Bounds on the magnetization curve of the spin-1 Heisenberg antiferromagnet on the columnar dimer square lattice, J = (1/3, 2/3, 1)

Spins 1 sit on the infinite columnar dimer square lattice. Its 2D cell has two sites (A1, A2), and A2(−1,0) is A2 shifted by (−1,0) cells. Each cell's four bonds form three symmetry classes:
class 1, J₁ = 1/3: A1–A2 (making dimers)
class 2, J₂ = 2/3: A1–A2(−1,0) (making dimers)
class 3, J₃ = 1: A1–A1(0,1), A2–A2(0,1) (making chains)
H = Σ J Sᵢ·Sⱼ − h Σ Sᶻᵢ counts each bond once, with ħ = 1. Bound the ground-state energy per site e at every h ≥ 0, and the field h* at which all spins become polarized.

Decimal bounds and ranges are rounded outwards (lower ends down, upper ends up). Gaps come from the rounded bounds.

Let c₁, c₂, c₃ be the mean of ⟨S·S⟩ over each class, and m that of ⟨Sᶻ⟩. Then e = (1/6)c₁ + (1/3)c₂ + c₃ − hm. A piece with total spin T has Tᶻ ≤ T, so any rising line under its levels, plotted against T, is an operator inequality in Tᶻ. Averaged over the piece's symmetry copies, it holds for these means in any state. S₁, S₂, … are a piece's spins as listed, and a sum of spins shares its letter with its quantum number.

The bond A1–A2 has levels −2, −1, 1 at T = 0, 1, 2, so c₁ ≥ max[−2, 2m − 2, 4m − 3].
The bond A1–A2(−1,0) likewise gives c₂ ≥ max[−2, 2m − 2, 4m − 3].
The bond A1–A1(0,1) likewise gives c₃ ≥ max[−2, 2m − 2, 4m − 3].
(a) On the three-arm star {A1, A1(0,1), A1(0,−1), A2(−1,0)}, K = S₂+S₃+S₄ and T = S₁+K give S₁·K = (1/2)T(T+1) − (1/2)K(K+1) − 1. Its lowest level for each T is −2, −3, −4, −1, 3 at T = 0, 1, 2, 3, 4, and Tᶻ averages to 4m. So
  c₂ + 2c₃ ≥ max[−4, 12m − 10, 16m − 13].
(b) On the square {A1, A2(0,1), A2, A1(0,1)} (opposite corners first), K = S₁+S₂, L = S₃+S₄ and T = K+L give K·L = (1/2)T(T+1) − (1/2)L(L+1) − (1/2)K(K+1). Its lowest level for each T is −6, −5, −3, 0, 4 at T = 0, 1, 2, 3, 4, and Tᶻ averages to 4m. So
  2c₁ + 2c₃ ≥ max[−6, 4m − 6, 8m − 7, 12m − 9, 16m − 12].
(c) The square {A1, A2(−1,1), A1(0,1), A2(−1,0)} (opposite corners first) has the levels of (b), and Tᶻ averages to 4m. So
  2c₂ + 2c₃ ≥ max[−6, 4m − 6, 8m − 7, 12m − 9, 16m − 12].
(d) The three-arm star {A1, A2, A1(0,1), A1(0,−1)} has the levels of (a), and Tᶻ averages to 4m. So
  c₁ + 2c₃ ≥ max[−4, 12m − 10, 16m − 13].

Minimizing e under these, with c₁ ≤ 1, c₂ ≤ 1, c₃ ≤ 1 and |m| ≤ 1, gives a broken line:
h | optimal c₁, c₂, c₃ | optimal m | e ≥
0 to 3 | −1, −1, −3/2 | 1/4 | −2 − (1/4)h
3 to 5 | −1/2, −1/2, −1 | 1/2 | −5/4 − (1/2)h
5 to 6 | 0, 0, 0 | 3/4 | −(3/4)h
above 6 | 1, 1, 1 | 1 | 3/2 − h
As e is concave in h, and its slope is at least −1, only the corners need proof, each by a positive combination of the inequalities:
  h = 0: e = (1/3)(c₂ + 2c₃) + (1/6)(c₁ + 2c₃) ≥ −4/3 − 2/3 = −2
  h = 3: e = (1/2)(c₃ − 2m) + (1/6)(c₁ + c₃ − 4m) + (1/3)(c₂ + c₃ − 4m) ≥ −1 − 7/12 − 7/6 = −11/4
  h = 5: e = (1/2)(c₃ − 4m) + (1/6)(c₁ + c₃ − 6m) + (1/3)(c₂ + c₃ − 6m) ≥ −3/2 − 3/4 − 3/2 = −15/4
  h = 6: e = (1/6)(c₁ − 4m) + (1/3)(c₂ − 4m) + (c₃ − 4m) ≥ −1/2 − 1 − 3 = −9/2

Trial states give upper bounds. In the cone state the spins have azimuth 0° at A1, 180° at A2, advancing by 0° and 180° per cell along the axes, and one polar angle θ. So e ≤ −(3/2) sin²θ + (3/2) cos²θ − h cos θ, which is least at cos θ = (1/6)h, up to 1.
State 1 has all spins up: c₁ = 1, c₂ = 1, c₃ = 1 and m = 1, so e ≤ 3/2 − h.

The pieces are added one at a time below. Gaps are relative to 1.500, the size of the trial energy at h = 0. The last column is what the inequalities allow once e is at most the trial energy, before that is rounded.
h | e ≥ from bonds | with (a) | with (b) | with (c) | with (d) | e ≤ | gap | m over its saturated value
0 | −3.000 | −2.334 | −2.167 | −2.167 | −2.000 | −1.500 (cone) | 33% | ≤ 0.42
1 | −3.000 | −2.334 | −2.250 | −2.250 | −2.250 | −1.583 (cone) | 44% | ≤ 0.55
2 | −3.000 | −2.667 | −2.584 | −2.500 | −2.500 | −1.833 (cone) | 44% | ≤ 0.64
3 | −3.000 | −3.000 | −2.917 | −2.750 | −2.750 | −2.250 (cone) | 33% | 0.08 to 0.75
4 | −3.500 | −3.500 | −3.417 | −3.250 | −3.250 | −2.833 (cone) | 28% | 0.20 to 0.84
5 | −4.000 | −4.000 | −3.917 | −3.750 | −3.750 | −3.583 (cone) | 11% | 0.41 to 0.92

Above h = 6 the lower bound equals the polarized state's energy, so h* ≤ 6. The cone is lower than that state up to h = 6. So h* = 6 exactly.